Lowest level of a double bend of a quantum well with 250 meV barriers

In this cross-section the outer rectangles reach to infinity. The inner columns are 5, 5 and 3 nm wide, and the inner row is 8 nm high.

  1   [2]   3    4    5
  6   [7]  [8]  [9]  10
 11   12   13  [14]  15

Brackets mark the well material, with V = 0 and effective mass m = 0.067. Elsewhere V = 250 meV and m = 0.092. Bound the lowest level E of −∇·c∇ + V in the plane, where c = (38.1/m) meV·nm², and its binding energy below the continuum of the quantum wells. Where is the coarse lower bound's slack?

Bounds, including those on the binding energy, are rounded outwards (lower ones down, upper ones up). Gaps and binding energies come from the printed bounds.

In meV and nm, c = 568.7 in the well and 414.1 outside. Motion along any one column or row costs at least that line's one-dimensional lowest level ε.

line | well widths | ε ≥
column 1, 6, 11 | no well | 250
column 2, 7, 12 | unbounded | 0
column 3, 8, 13 | 8 nm | 41.9
column 4, 9, 14 | unbounded | 0
column 5, 10, 15 | no well | 250
row 1, 2, 3, 4, 5 | 5 nm | 75.8
row 6, 7, 8, 9, 10 | 13 nm | 20.4
row 11, 12, 13, 14, 15 | 3 nm | 125.4

The outermost lines put the continuum's edge between 75.8005 and 75.8006. With ε as the potential along the other axis, and the smaller c throughout, the adiabatic bound is E ≥ 37.0 by columns and 44.3 by rows. Hard walls around a 13×8 nm rectangle give E ≤ 568.7×233π²/10816 ≤ 121.0, too high to show binding.

Hersch's method gives each shared border its own number p, and adds p∫ψ² over that border to the energy on one side and −p∫ψ² on the other, which changes nothing in total. Each rectangle then separates into intervals with these Robin coefficients at their ends (c∂ψ/∂n + pψ = 0), and E is at least the lowest rectangle's level. The table gives each interval's two coefficients and its ground state, with rounded constants and coordinates measured within the rectangle, and adds up the exact levels, each rounded down.

rectangle | x ends: ground state | y ends: ground state | level ≥
1 | (open, −282): exp(0.681x) | (−40, open): exp(−0.0966y) | 250 − 192.1 − 3.9 = 54.0
2 | (282, 174): cos(0.340x − 0.97) | (−82, open): exp(−0.144y) | 65.8 − 11.9 = 53.9
3 | (−174, 6): cosh(0.431(5−x) + 0.034) | (−222, open): exp(−0.536y) | 250 − 76.9 − 119.1 = 54.0
4 | (−6, 208): sin(0.320(3−x) + 0.57) | (−314, open): exp(−0.758y) | 250 + 42.3 − 238.1 = 54.2
5 | (−208, open): exp(−0.502x) | (−194, open): exp(−0.468y) | 250 − 104.5 − 90.9 = 54.6
6 | (open, −296): exp(0.715x) | (196, 40): sin(0.202y + 0.40) | 250 − 211.6 + 16.8 = 55.2
7 | (296, −12): sin(0.216x + 0.39) | (298, 82): sin(0.219y + 0.40) | 26.5 + 27.3 = 53.8
8 | (12, 84): cos(0.169x − 0.12) | (268, 222): sin(0.257y + 0.50) | 16.1 + 37.6 = 53.7
9 | (−84, 300): sin(0.187(3−x) + 0.34) | (148, 314): sin(0.246(8−y) + 0.42) | 19.9 + 34.3 = 54.2
10 | (−300, open): exp(−0.724x) | (78, 194): sin(0.227(8−y) + 0.45) | 250 − 217.4 + 21.2 = 53.8
11 | (open, −206): exp(0.497x) | (open, −196): exp(0.473y) | 250 − 102.5 − 92.8 = 54.7
12 | (206, −2): sin(0.225x + 0.42) | (open, −298): exp(0.720y) | 250 + 20.9 − 214.5 = 56.4
13 | (2, −80): cosh(0.233x + 0.021) | (open, −268): exp(0.647y) | 250 − 22.5 − 173.5 = 54.0
14 | (80, 274): cos(0.403x − 0.34) | (open, −148): exp(0.260y) | 92.4 − 38.6 = 53.8
15 | (−274, open): exp(−0.662x) | (open, −78): exp(0.188y) | 250 − 181.3 − 14.7 = 54.0

Hence E ≥ 53.7, set by rectangle 8. Subdividing tightens this. Each row below uses the optimal p on its grid for the lower bound, and Rayleigh–Ritz with piecewise biquadratic functions for the upper one. Those end in exponential tails.

parts per inner side | per open side | numbers p | lower | upper | gap/binding | time
1 | 1 | 22 | 53.97 | 60.15 | 30% | 8 ms
2 | 2 | 104 | 55.08 | 55.88 | 3.9% | 20 ms
4 | 4 | 448 | 55.38 | 55.55 | 0.84% | 50 ms
8 | 8 | 1856 | 55.484 | 55.523 | 0.19% | 0.2 s
16 | 17 | 8068 | 55.5109 | 55.5204 | 0.047% | 1.1 s

It binds by 20.2801 to 20.2897 meV (the table divides by the first), where the adiabatic bound allows 31.6 and the certificate 22.2.

With undivided rectangles, the best p makes all 15 levels equal, and their Lagrange multipliers act as probabilities. On the best trial state the 15 inequalities have a total slack of 55.5204 − 53.97 ≈ 1.6. The shares, uncertified, are:

rectangle | multiplier | trial probability | slack
8 | 41.5% | 42.4% | 13.9%
7 | 29.4% | 31.4% | 16.5%
9 | 9.1% | 9.5% | 5.2%
2 | 11.9% | 8.8% | 15.6%
3 | 2.1% | 2.2% | 34.8%
13 | 1.3% | 1.3% | 7.7%
6 | 1.0% | 1.1% | 0.1%
14 | 1.4% | 0.9% | 3.5%
10 | 0.7% | 0.7% | 0.2%
12 | 0.5% | 0.7% | 0.2%
1 | 0.7% | 0.5% | 0.4%
4 | 0.2% | 0.3% | 1.4%
the other three together | 0.2% | 0.2% | 0.5%